When does the tail 1/r⁷ + 1/r¹⁴ outside a hard core first bind in two dimensions, |m| = 1? Pointwise and averaged bounds

Take H = −∇² − g v(r) (ħ = 1, mass ½) in the continuum in two dimensions, with v(r) = 1/r⁷ + 1/r¹⁴ outside a hard core at r = 1, where the wavefunction vanishes. Bound states with |m| = 1 appear at g = g₁, g₂, …. Write the radial function at zero energy as f/r, and bound g₁ by iterating from f₀ = 1 − 1/r². Compare the start 1 − 1/r⁴, and the case of |m| = 2.

Bounds are rounded outwards (lower ones down, upper ones up), and Temple's parameter ρ is rounded down. Errors and gaps come from the printed numbers.

Let h = Gf be the bounded solution of −h″ + h′/r = v f with h(1) = 0. G has a positive kernel and eigenvalues 1/gⱼ, so g₁ lies between the extremes of f/Gf for any positive f (Collatz–Wielandt). Put fₙ₊₁ = Gfₙ.

v f₀ = 1/r⁷ − 1/r⁹ + 1/r¹⁴ − 1/r¹⁶
f₁ = 143/10080 − 1/(35r⁵) + 1/(63r⁷) − 1/(168r¹²) + 1/(224r¹⁴)
f₀/f₁ has an interior minimum just above 44.6 at r ≈ 1.1, and has its maximum 1/(143/10080) = 10080/143 ≈ 70.490 at r = ∞. Then f₂, f₃ and f₄ are found in the same way, but not written out.

G is symmetric, so aᵢ₊ⱼ = ∫₁^∞ v fᵢ fⱼ dr/r depends only on i + j, and each aₖ/aₖ₊₁ is a Rayleigh quotient above g₁.
a₀ = 1/7 − 2/9 + 1/11 + 1/14 − 1/8 + 1/18 = 25/1848 ≈ 0.01352814
a₁ ≈ 0.00028405519, a₀/a₁ ≈ 47.62504
a₂ ≈ 5.9954774×10⁻⁶, a₁/a₂ ≈ 47.37824
a₃ ≈ 1.2667516×10⁻⁷, a₂/a₃ ≈ 47.32954
a₄ ≈ 2.6770658×10⁻⁹, a₃/a₄ ≈ 47.31866

Temple's inequality needs a number ρ ≤ g₂. Here Tr G = ∫₁^∞ r v (1 − 1/r²) dr/2 = 29/840 ≈ 0.034524, so g₁ ≤ a₁/a₂ ≤ 47.38 gives g₂ ≥ 1/(29/840 − 1/47.38) ≥ 74.5. With ρ = 74.5, g₁ ≥ (ρaₖ₊₁ − aₖ)/(ρaₖ₊₂ − aₖ₊₁) if the numerator is positive, and k = 0 gives about 0.00763397/0.000162608. The row for fₙ gives the extremes of fₙ₋₁/fₙ, and then Temple's lower and Rayleigh's upper bound from the unrounded moments up to a₂ₙ, each pair with its relative gap.

iterate | least ratio | greatest | gap/g₁ | Temple | Rayleigh | gap/g₁
f₁ | 44.6 | 70.5 | 55% | 46.94 | 47.379 | 0.93%
f₂ | 46.47 | 49.5 | 6.4% | 47.299 | 47.3187 | 0.042%
f₃ | 47.03 | 47.72 | 1.5% | 47.31435 | 47.31545 | 0.0023%
f₄ | 47.236 | 47.404 | 0.36% | 47.315187 | 47.315254 | 0.00014%

A validated node count gives 47.3152413 < g₁ < 47.3152414, and g₂ ≈ 190.2. Measured from the middle of that interval, the last step divided the least ratio's error by 3.6 and Rayleigh's by 16. Knowing g₂ ≥ 190 would raise Temple's bound at f₂ to 47.31504, and cut its error from 0.034% to 0.00043%.

Starting instead from f₀ = 1 − 1/r⁴:
v f₀ = 1/r⁷ − 1/r¹¹ + 1/r¹⁴ − 1/r¹⁸
f₁ = 2323/110880 − 1/(35r⁵) + 1/(99r⁹) − 1/(168r¹²) + 1/(288r¹⁶)
f₀/f₁ has an interior minimum just above 46 at r ≈ 1.5, and has its maximum, from the slopes, 4/(47/693) = 2772/47 ≈ 58.979 at r = 1. Then f₂ is found in the same way, but not written out.
a₀ = 1/7 − 2/11 + 1/14 + 1/15 − 1/9 + 1/22 = 116/3465 ≈ 0.03347763
a₁ ≈ 0.00070642739, a₀/a₁ ≈ 47.39006
a₂ ≈ 0.000014925553, a₁/a₂ ≈ 47.33006
So a₁/a₂ gives g₁ ≤ 47.331, an error of 0.033% instead of 0.13%, and f₁/f₂ lies between 46.95 and 48.5, a gap of 3.3% instead of 6.4%.

For |m| = 2, the radial function is f/r², −h″ + 3h′/r = v f with h(1) = 0, and aᵢ₊ⱼ = ∫₁^∞ v fᵢ fⱼ dr/r³. From f₀ = 1 − 1/r²:
v f₀ = 1/r⁷ − 1/r⁹ + 1/r¹⁴ − 1/r¹⁶
f₁ = 2323/221760 − 1/(45r⁵) + 1/(77r⁷) − 1/(192r¹²) + 1/(252r¹⁴)
f₀/f₁ has an interior minimum just above 62.4 at r ≈ 1.2, and has its maximum 1/(2323/221760) = 221760/2323 ≈ 95.463 at r = ∞. Then f₂ is found in the same way, but not written out.
a₀ = 1/9 − 2/11 + 1/13 + 1/16 − 1/9 + 1/20 = 87/11440 ≈ 0.007604895
a₁ ≈ 0.000117399106, a₀/a₁ ≈ 64.77813
a₂ ≈ 1.81626783×10⁻⁶, a₁/a₂ ≈ 64.63755
a₃ ≈ 2.81104036×10⁻⁸, a₂/a₃ ≈ 64.61194
a₄ ≈ 4.35102253×10⁻¹⁰, a₃/a₄ ≈ 64.60643
Tr G² = 52471/197406720 ≈ 0.00026580 and g₁ ≤ a₁/a₂ ≤ 64.64 allow ρ = 194. Temple's quotient at f₂ is about (3.637150×10⁻⁶)/(5.629943×10⁻⁸), so the moments give 64.60367 ≤ g₁ ≤ 64.6065, while f₁/f₂ lies between 64.12 and 67.4. These gaps are 0.0044% and 5.1% of the node count's g₁ ≈ 64.605.